Certified bond orders and spin correlations of a Möbius ladder with 4 rungs in the Hubbard model

The eight sites have one orbital each, and the 12 bonds are 1–2–…–8, 1–5, 1–8, 2–6, 3–7 and 4–8. The Hamiltonian is H = −t Σ hᵢⱼ + U Σ nᵢ↑nᵢ↓, where hᵢⱼ = Σσ (c†ᵢσ cⱼσ + h.c.) hops along a bond. Here t = −1 and U = 1, so energies are in units of |t|.

Consider the lowest state of this finite lattice model with seven electrons and total spin S = Sᶻ = 1/2, or the equal mixture if there are several. We bound its expectation values of seven local operators X, such as h₁₅, n₁↑n₁↓ and S₁·S₂. A bond's order is ⟨hᵢⱼ⟩/2.

Bounds are rounded outwards (lower ones down, upper ones up). Ratios and percentages come from the printed numbers.

The one-electron levels are −2.414 (twice), −1, 0.414 (twice), 1 (twice) and 3, so seven free electrons leave an open shell, with one in the two orbitals at 0.414. A Lanczos vector of spin 1/2 over 3920 determinants shows that the lowest doublet has ⟨H⟩ ≤ −9.8537, against −9.7495 for the best determinant found, a correlation energy of 0.1042. So that doublet's ⟨X⟩ lies between the least and greatest values over all moments that obey its ceiling on ⟨H⟩, make ⟨A†B⟩ a positive semidefinite matrix, and have ⟨A†Z⟩ = 0 for Z = Σnᵢ − 7 and the total Sᶻ − 1/2 and S⁺. They are also invariant under the 16 permutations of the sites that preserve H. A and B run over 1, cᵢσ, nᵢ, nᵢ↑nᵢ↓, cᵢ↑cᵢ↓ and the spins Sᵢ and the families below, together with adjoints, spin-rotated images and i ↔ j.

level | added | moments | ⟨H⟩ ≥ | room under the ceiling | room/correlation energy | seconds for all X
1 | nᵢ↓cᵢ↑ on the 8 sites | 59 | −10.0690 | 0.2153 | 207% | 1.0
2 | Sᶻᵢcⱼ↑ + S⁻ᵢcⱼ↓ on the 12 bonds; Sᶻᵢcₖ↑ + S⁻ᵢcₖ↓ on the 16 pairs i, k two bonds apart | 329 | −9.8996 | 0.0459 | 44% | 13
3 | nᵢcⱼ↑ on the 12 bonds; c†c and cc on all 28 pairs (the D, Q and G conditions); c†ⱼ↓cᵢ↑cᵢ↓ on the 12 bonds | 833 | −9.8701 | 0.0164 | 16% | 80
4 | stationarity conditions, ⟨[H, A†B]⟩ = 0, true of any eigenstate, for A and B of the form cᵢ↑ or nᵢ↓cᵢ↑ | 833 | −9.8700 | 0.0163 | 16% | 77

Each end of each interval on ⟨X⟩ has its own verified certificate.

X | level 1 | level 2 | level 3 | level 4 | symmetry-averaged trial state
h₁₂ | [−1.07, −0.85] | [−1.033, −0.974] | [−1.0253, −0.9992] | [−1.0228, −1.0044] | −1.0180
h₁₅ | [−0.94, −0.59] | [−0.796, −0.706] | [−0.7630, −0.7306] | [−0.7611, −0.7313] | −0.7466
h₁₅ − h₁₂ | [−0.08, 0.47] | [0.181, 0.323] | [0.2391, 0.2914] | [0.2440, 0.2904] | 0.2714
n₁↑n₁↓ | [0.078, 0.173] | [0.131, 0.170] | [0.1438, 0.1669] | [0.1506, 0.1625] | 0.1596
S₁·S₂ | [−0.47, 0.34] | [−0.147, −0.092] | [−0.1280, −0.1044] | [−0.1244, −0.1064] | −0.1132
S₁·S₄ | [−0.47, 0.34] | [−0.019, 0.039] | [−0.0017, 0.0222] | [−0.0014, 0.0215] | 0.0094
S₁·S₅ | [−0.47, 0.48] | [−0.103, −0.011] | [−0.077, −0.037] | [−0.075, −0.039] | −0.054

Level 2 proves that ⟨h₁₅⟩ > ⟨h₁₂⟩. No level proves that the spins on sites 1 and 4 are ferromagnetically correlated, as in the trial state. Subtracting level 4's intervals of h₁₅ and h₁₂ would give [0.2433, 0.2915], 1.04 times as wide as bounding the difference itself. Stationarity narrows the intervals by 4% for S₁·S₄ up to 48% for n₁↑n₁↓.

A worse trial state raises the ceiling. At level 3 the interval for h₁₂ then grows like this:

ceiling raised by | room | interval | width/√room
0 | 0.0164 | [−1.0253, −0.9992] | 0.20
0.02 | 0.0364 | [−1.0315, −0.9888] | 0.22
0.05 | 0.0664 | [−1.0408, −0.9754] | 0.25
0.2 | 0.2164 | [−1.0868, −0.9188] | 0.36

From the first row to the third, the width goes as the room to the power 0.66.